How much charge puts FBe¹²⁺'s 4fφ level at −4.5?

An electron in ℝ³ has H = −½Δ − λ(9/r_A + 4/r_B) in atomic units, with A and B fixed 1 apart. 4fφ is the lowest level with axial angular momentum 3. We enclose the coupling λ at which its energy is −4.5.

Bounds are rounded outwards (lower ones down, upper ones up), and the denominator ⟨P·WP⟩ is rounded down. Gaps come from the printed bounds.

Put ξ = r_A+r_B, η = r_B−r_A and ψ = (x+iy)³e^(−1.5ξ)P(ξ,η), with AB along z. Times 2r_Ar_B, the equation becomes LP = λWP, with W = 13ξ + 5η ≥ 8 and
LP = −(ξ²−1)(P_ξξ − 3P_ξ) − 8ξ(P_ξ − 1.5P) − (1−η²)(P_ηη − 2.25P) + 8ηP_η.
L is symmetric for the weight [(ξ²−1)(1−η²)]³e^(−3ξ), under which ξ and η are independent, with ⟨ξ⟩ = 392/141, ⟨ξ²⟩ = 3559/423, ⟨ξ³⟩ = 3904/141, ⟨ξ⁴⟩ = 41815/423, ⟨η²⟩ = 1/9, ⟨η⁴⟩ = 1/33, ⟨η⁶⟩ = 5/429 and ⟨η⁸⟩ = 7/1287.

λ is the lowest eigenvalue of this problem, and Temple's bound needs a floor ρ under the second. The values of 1/λ are the eigenvalues of the attraction relative to −½Δ + 4.5. For one charge Z they are (1/3)Z times 1/4 (once), 1/5, 1/6, …, from hydrogen's levels at m = 3. By Weyl's inequality, the sum's second is at most A's second plus B's first. So 1/λ₂ ≤ (3)(1/5) + (4/3)(1/4), and ρ = 15/14 will do. Adding the two top ones already gives λ ≥ 12/13.

L acts as
L(1) = 2.25 + 12ξ − 2.25η²,
L(η) = 10.25η + 12ξη − 2.25η³,
L(η²) = −2 + 20.25η² + 12ξη² − 2.25η⁴,
L(ξ) = −3 − 5.75ξ + 15ξ² − 2.25ξη²,
so P = 15 + ξ + 10η + 4η² has LP = 22.75 + 174.25ξ + 102.5η + 15ξ² + 120ξη + 47.25η² + 45.75ξη² − 22.5η³ − 9η⁴ and WP = 195ξ + 75η + 13ξ² + 135ξη + 50η² + 52ξη² + 20η³.
Then ⟨P·LP⟩/⟨P·WP⟩ ≈ 12568.83/12981.09, the mean, is between 0.96824 and 0.96825, so λ ≤ 0.96825. The residual f = LP − 0.97WP is
22.75 − 14.9ξ + 29.75η + 2.39ξ² − 10.95ξη − 1.25η² − 4.69ξη² − 41.9η³ − 9η⁴.
Averaged over η, f² is about 542.84 − 732.64ξ + 358.31ξ² − 73.713ξ³ + 5.7121ξ⁴, and its exact coefficients give ⟨f²⟩ ≤ 44.4. The variance is at most ⟨f²/W⟩/⟨P·WP⟩, and W ≥ 8 puts that under 44.4/(8×12981.09) ≤ 0.000428. Temple's bound, mean − variance/(ρ − mean), is λ ≥ 0.96824 − 0.000428/(15/14 − 0.96825) ≥ 0.9640.

Goerisch's device recovers what W ≥ 8 wastes: for any polynomial w, ⟨f²/W⟩ ≤ 2⟨fw⟩ − ⟨Ww²⟩ + ⟨(f−Ww)²⟩/8. From 5.55 at w = 0, the best w of degrees (0,1) in ξ and η gives 3.02 (λ ≥ 0.96598), (1,2) gives 2.09 (λ ≥ 0.96667), (1,4) gives 1.59 (λ ≥ 0.96705), (2,6) gives 1.12 (λ ≥ 0.96740) and (4,8) gives 1.03 (λ ≥ 0.96747).

At w = 0, dropping any term but the 15 from 15 + ξ + 10η + 4η² leaves [0.871, 0.978] without 10η, [0.952, 0.969] without 4η² and [0.9589, 0.9687] without ξ.

Lehmann's method maximizes Temple's bound over all P of given degrees in ξ and η, still with ρ = 15/14. The small w has the same degrees as P, and the large w, which the gap refers to, one more in ξ and two more in η. Each row raises whichever degree turns out to help more.
degrees | λ ≥ (small w) | λ ≥ (large w) | λ ≤ | gap/λ | time
(0,0) | 0.865 | 0.948 | 0.979 | 3.2% | 3 ms
(0,1) | 0.9495 | 0.9632 | 0.9694 | 0.64% | 4 ms
(0,2) | 0.9606 | 0.9659 | 0.9687 | 0.29% | 6 ms
(1,2) | 0.96685 | 0.96762 | 0.96802 | 0.041% | 20 ms
(1,3) | 0.96747 | 0.96778 | 0.96799 | 0.022% | 40 ms
(2,3) | 0.967876 | 0.967933 | 0.967967 | 0.0035% | 60 ms
(3,3) | 0.967928 | 0.967953 | 0.967965 | 0.0012% | 90 ms
(3,4) | 0.9679528 | 0.9679592 | 0.9679640 | 0.00050% | 0.2 s
(4,4) | 0.9679612 | 0.9679627 | 0.9679638 | 0.00011% | 0.3 s

By scaling, charges 9 and 4 at the distance λ have the energy (−4.5)/λ². By the virial theorem, distance times energy falls as they part, so FBe¹²⁺ at 1 has 4fφ below (−4.5)/0.967964 ≤ −4.648.